Weighted Anderson clusters for the spin-(3/2, ½) Heisenberg sawtooth chain

Each cell n ∈ ℤ has spins aₙ and bₙ of lengths 3/2 and ½ (ħ = 1), and

H = Σₙ [aₙ·bₙ + bₙ·aₙ₊₁ + 2 aₙ·aₙ₊₁].

Bound the ground-state energy per cell, e, by sharing each coupling among its copies in a finite cluster, equally and then optimally.

Gaps come from the printed, rounded bounds.

If the translates of K add up to H, then e is at least K's lowest level. All bounds are verified and rounded outwards. On the consecutive sites a₁, b₁, a₂, equal shares give

K = a₁·b₁ + b₁·a₂ + 2 a₁·a₂.

For total spin ½, with a₁ + b₁ of length 1 or 2, the matrix is [[−55/8, −√15/8], [−√15/8, −57/8]]. The sectors of K begin at −7.5 for total spin ½ (2 multiplets), −5 for 3/2 (2), −0.5 for 5/2 (2) and 6 for 7/2 (1). So e ≥ −7.5.

On the consecutive sites a₁, b₁, a₂, b₂, a₃ (written a₁…a₃), equal shares give

K = (1/2) (a₁·b₁ + a₂·b₂ + b₁·a₂ + b₂·a₃) + a₁·a₂ + a₂·a₃.

The lowest sectors of K begin at −6.396 for total spin ½ (8 multiplets), −6.159 for 3/2 (13), −5.916 for 5/2 (12) and −2.907 for 7/2 (8). So e ≥ −6.396.

The lowest multiplet has ⟨a₁·b₁⟩ = −1.21 and ⟨a₂·b₂⟩ = 0.69; ⟨b₁·a₂⟩ = 0.69 and ⟨b₂·a₃⟩ = −1.21. To first order, moving part of a positive coupling to a copy with a higher mean raises the level. Optimizing and rounding gives

K = 0.42 a₁·b₁ + 0.58 a₂·b₂ + 0.58 b₁·a₂ + 0.42 b₂·a₃ + a₁·a₂ + a₂·a₃.

The lowest sectors of K begin at −6.092 for total spin ½, −6.100 for 3/2, −6.147 for 5/2 and −3.052 for 7/2. So e ≥ −6.147. This cluster's −6.123 in the table below uses the shares before rounding.

Matrix-product states of bond dimension χ give e ≤ −5.516 (χ = 2), −5.692 (χ = 4), −5.748 (χ = 8), −5.759 (χ = 16), −5.763 (χ = 32) and −5.765 (χ = 48). For 8 of the 13 clusters tried, picked by their results, the table has the lower bound with equal shares, that level's total spin, and the bound with optimized shares. A gap is the distance to −5.765 as a fraction of |e| ≈ 5.765.

cluster | spins | states | equal shares | total spin | gap | optimized | gap | time
a₁b₁a₂ | 3 | 32 | −7.5 | ½ | 30% | −7.5 | 30% | 0.01 s
a₁…b₂ | 4 | 64 | −7.857 | 1 | 36% | −7.5 | 30% | 0.01 s
a₁…a₃ | 5 | 256 | −6.396 | ½ | 11% | −6.123 | 6.2% | 0.02 s
a₁…b₃ | 6 | 512 | −6.696 | 1 | 16% | −6.123 | 6.2% | 0.03 s
a₁…a₄ | 7 | 2048 | −6.301 | ½ | 9.3% | −6.109 | 6.0% | 0.07 s
a₁…b₄ | 8 | 4096 | −6.477 | 0 | 12% | −6.109 | 6.0% | 0.4 s
b₁…b₅ | 9 | 8192 | −6.607 | ½ | 15% | −6.109 | 6.0% | 0.6 s
a₁…a₅ | 9 | 16384 | −6.146 | ½ | 6.6% | −5.916 | 2.6% | 1 s

So −5.916 ≤ e ≤ −5.765. The lower bound comes from the row a₁…a₅, by a separate certificate that is not printed. Optimized, a₁…a₃ already beats the −6.146 of nine spins with equal shares. The cluster b₁…b₅, which cuts a₁·b₁, a₁·a₂ on the left and b₅·a₆, a₅·a₆ on the right, leaves an optimized gap of 0.344, which is 2.3 times the 0.151 of a₁…a₅, which cuts b₀·a₁, a₀·a₁ on the left and a₅·b₅, a₅·a₆ on the right. On a₁…a₄ optimizing gains 0.192. With the rest kept equal, reweighting aₙ·bₙ and bₙ·aₙ₊₁ alone recovers 41% of the unrounded gain; aₙ·aₙ₊₁ alone, 19% (separate gains need not add up).

On a₁…a₅, the rounded shares below, listed from left to right, prove e ≥ −5.921. This cluster's −5.916 in the table above uses the shares before rounding. At the optimum, some state of the lowest level gives all copies of a term one mean. The means are uncertified.

term | copies' means at equal shares | new shares | common mean at the optimum | trial state
aₙ·bₙ | −1.19, 0.40, −0.71, 0.70 | 0.13, 0.34, 0.34, 0.19 | −0.123 | −0.120
bₙ·aₙ₊₁ | 0.70, −0.71, 0.40, −1.19 | 0.19, 0.34, 0.34, 0.13 | −0.124 | −0.114
aₙ·aₙ₊₁ | −3.09, −2.65, −2.65, −3.09 | 0.33, 0.67, 0.67, 0.33 | −2.834 | −2.765

Periodic rings have the uncertified energies per cell −4.5000 for 3 cells (above [−5.916, −5.765]), −6.1052 for 4 (below) and −5.4723 for 5 (above).

With coupling J on aₙ·aₙ₊₁, the cluster a₁…a₃ has these rounded best shares. The upper bounds use χ ≤ 16.

J | equal-share bound | shares of aₙ·bₙ | bₙ·aₙ₊₁ | aₙ·aₙ₊₁ | e ≥ | e ≤
0.5 | −2.171 | 0.43, 0.57 | 0.57, 0.43 | 0.25, 0.25 | −2.055 | −1.972
1 | −3.5 | 0.43, 0.57 | 0.57, 0.43 | 0.5, 0.5 | −3.256 | −3.078
3 | −9.354 | 0.42, 0.58 | 0.58, 0.42 | 1.5, 1.5 | −9.104 | −8.548
4 | −12.330 | 0.42, 0.58 | 0.58, 0.42 | 2, 2 | −12.082 | −11.357